Replacing the long-range repulsion in the cation of oxamide by a short-range lower bound

The neutral parent is C₂H₄N₂O₂, with the SMILES NC(=O)C(N)=O. Its six heavy atoms, numbered in that order, have one π orbital each, and the five bonds are 1–2–3, 4–5, 2–4 and 4–6. The Hamiltonian is H = −t Σ hᵢⱼ + Σ εᵢnᵢ + U Σ nᵢ↑nᵢ↓ + Σ Vᵢⱼ(nᵢ − zᵢ)(nⱼ − zⱼ), where hᵢⱼ = Σσ (c†ᵢσ cⱼσ + h.c.) hops along a bond. Here t = 2.4 eV and U = 8 eV. The site energy εᵢ is −8 eV on nitrogens 1 and 5, −4 eV on oxygens 3 and 6, and 0 elsewhere. The core charge zᵢ is 2 on atoms 1 and 5, and 1 elsewhere. The geometry is idealized as flat, with bonds of 1.4 Å and 120° angles; 1–2–4–5 is trans. The last sum has each pair of atoms once. At r Å apart, Vᵢⱼ is the screened form U/(2√(1 + 0.6117r²)) rounded to 0.01 eV, which at the shortest distances gives 2.70 eV at 1.40 Å, 1.87 eV at 2.42 Å and 1.66 eV at 2.80 Å.

E₀ is the lowest energy of this finite Pariser–Parr–Pople model with seven π electrons. How much of the repulsion can a short-range model keep, while staying below it as an operator?

Bounds are rounded outwards (lower ones down, upper ones up), and the uniform repulsion W is rounded down. Errors come from the printed numbers.

Up to one-body terms the repulsion is ½Σᵢⱼ Vᵢⱼnᵢnⱼ, with Vᵢᵢ = U. Its rows for inequivalent atoms are:
atom 1: 8.00, 2.70, 1.87, 1.87, 1.31, 1.66
atom 2: 2.70, 8.00, 2.70, 2.70, 1.87, 1.87
atom 3: 1.87, 2.70, 8.00, 1.87, 1.66, 1.31

Put xᵢ = nᵢ − ρᵢ, with ρ = (1.55, 0.76, 1.19, 0.76, 1.55, 1.19) rounded from the symmetry-averaged density of H's numerical ground state, so that Σxᵢ = 0; all eigenvalues below are on such neutral vectors. If V − W is positive semidefinite on them, dropping ½x·(V − W)x can only lower the energy. This is Onsager's argument, and it leaves the repulsion W and a one-body potential. The simpler model's ground state, tried in the full H, also gives an upper bound. A uniform on-site W can be as large as V's least eigenvalue, 4.680 eV, whose charge pattern is (0.23, −0.63, 0.23, 0.63, −0.23, −0.23). With W = 4.67 eV, the dropped term's mean in H's numerical ground state is spread over V's eigenvectors as follows.

eigenvalue v | ⟨x²⟩ along it | ½(v − 4.67)⟨x²⟩
4.680 | 0.5668 | 0.003
5.320 | 0.4813 | 0.156
5.780 | 0.3215 | 0.178
6.480 | 0.2535 | 0.229
7.520 | 0.2072 | 0.295

A small semidefinite program then chooses, for each of two ranges, a W that is positive semidefinite on neutral vectors and makes that mean nearly least, and V − W ⪰ 0 is checked exactly after rounding. The table has one entry of each symmetry class where some W isn't 0.

atom or pair | V | W on-site | W up to one bond
1 | 8.00 | 5.79 | 5.89
2 | 8.00 | 4.06 | 5.57
3 | 8.00 | 5.75 | 5.67
1–2 | 2.70 | 0 | 0.54
2–3 | 2.70 | 0 | 0.43
2–4 | 2.70 | 0 | 0.49

Each interacting model's energy is certified by Cholesky factorization in every spin sector, in about 0.01 s. The best determinant found gives −33.837 eV, which is 0.701 eV above the last row's upper bound. Errors are measured from that bound, as shares of this correlation energy.

W | largest eigenvalue of V − W | dropped term's mean in H's state | Σ⟨nᵢ↑nᵢ↓⟩ in the simpler model | E₀ ≥ | E₀ ≤ | lower bound's error
none (Hartree) | 7.52 | 5.136 | 2.05 | −40.884 | −32.635 | 905%
uniform on-site | 2.85 | 0.861 | 1.83 | −35.434 | −34.501 | 128%
on-site | 2.36 | 0.499 | 1.82 | −35.049 | −34.525 | 73%
up to one bond | 1.36 | 0.236 | 1.82 | −34.779 | −34.533 | 34%
all of V | 0.00 | 0.000 | 1.81 | −34.539 | −34.538 | –

Cutting V off in the fluctuations x, while keeping the one-body potential, isn't safe. Taking U alone or U and the bonds' Vᵢⱼ as W leaves least eigenvalues of −3.32 and −3.25 eV in V − W, and gives energies of about −32.509 and −34.185 eV, both above E₀.